A renormalized lower bound for a spin-½ chain with XXZ, ZXX, XZ, ZX and Z terms

Each site n ∈ ℤ has a spin ½, with Pauli matrices Xₙ, Yₙ, Zₙ, and

H = Σₙ [XₙXₙ₊₁Zₙ₊₂ + ZₙXₙ₊₁Xₙ₊₂ + 2 (XₙZₙ₊₁ + ZₙXₙ₊₁ + Zₙ)].

Bound the ground-state energy per site, e, by consistent marginals that a matrix-product tensor compresses.

Bounds are rounded outwards (lower ones down, upper ones up). Gaps come from the printed numbers.

Take the matrix-product state with A(↑) = [[8, 7], [−7, 2]] and A(↓) = [[20, −3], [3, 0]]. On the entries 11, 12, 22 of a symmetric M, its transfer map M → ΣAMAᵀ is [[464, −8, 58], [4, −42, 14], [58, −28, 4]], with leading eigenvalue 471.07. Contracting with the left and right fixed points [[0.890, −0.010], [−0.010, 0.110]] and [[0.890, 0.010], [0.010, 0.110]] (shown rounded) gives ⟨XₙXₙ₊₁Zₙ₊₂⟩ = −0.34171, ⟨ZₙXₙ₊₁Xₙ₊₂⟩ = −0.34171, ⟨XₙZₙ₊₁⟩ = −0.58814, ⟨ZₙXₙ₊₁⟩ = −0.58814 and ⟨Zₙ⟩ = −0.67124, so e ≤ −4.3784. Bond dimension χ = 16 gives e ≤ −4.383805. The best product state found has −4.140867, which puts the correlation energy at about 0.242938. Gaps to −4.383805, in brackets below, are fractions of that.

Minimizing the energy over density matrices of a window whose left and right marginals agree gives e ≥ −4.619 on 3 sites (97%), −4.395 on 4 (4.6%), −4.3873 on 5 (1.4%), −4.38429 on 6 (0.20%) and −4.383879 on 7 (0.030%), the last in 2 s.

Beyond six sites, keep only ω = (1⊗W⊗1)ρ(1⊗W⊗1)ᵀ, of side 4χ², where W sends the inner spins to the product of their matrices: ↑↑ → [[15, 70], [−70, −45]], ↑↓ → [[181, −24], [−134, 21]], ↓↑ → [[181, 134], [24, 21]], ↓↓ → [[391, −60], [60, −9]], and so on. If R and L multiply in one more spin's matrix on the right and on the left, the next length's ω′ ⪰ 0 has tr_right ω′ = (1⊗R)ω(1⊗R)ᵀ and tr_left ω′ = (L⊗1)ω(L⊗1)ᵀ. The true state meets all these conditions whatever the tensor, so each entry below is a lower bound on e. A column ends when it stalls, closes the gap or grows costly.

sites | side of ρ | the tensor above | a χ = 3 tensor with energy −4.38359 | a χ = 4 tensor with energy −4.383749
8 | 256 | −4.383893 (0.036%), 0.2 s | −4.383879 (0.030%), 0.5 s | −4.383879 (0.030%), 3 s
12 | 4096 | −4.383890 (0.035%), 0.3 s | −4.383815 (0.0041%), 1 s | −4.383808 (0.0012%), 10 s
16 | 65536 | −4.383890 (0.035%), 0.4 s | −4.383815 (0.0041%), 2 s | not run

Compression leaves a gap of 0.000003 at best in this table, 25 times smaller than the 0.000074 of seven full sites. A random χ = 2 tensor gives −4.38391 (0.043%) on 12 sites. Altogether −4.383808 ≤ e ≤ −4.383805. The lower bound comes from the table's entry for 12 sites and χ = 4, and the upper from the state with χ = 16, by separate certificates that are not printed.

uncertified mean | optimum on 12 sites, χ = 4 | a trial state of large χ
XₙXₙ₊₁Zₙ₊₂ | −0.3566 | −0.3565
ZₙXₙ₊₁Xₙ₊₂ | −0.3566 | −0.3565
XₙZₙ₊₁ | −0.5876 | −0.5876
ZₙXₙ₊₁ | −0.5876 | −0.5876
Zₙ | −0.6601 | −0.6601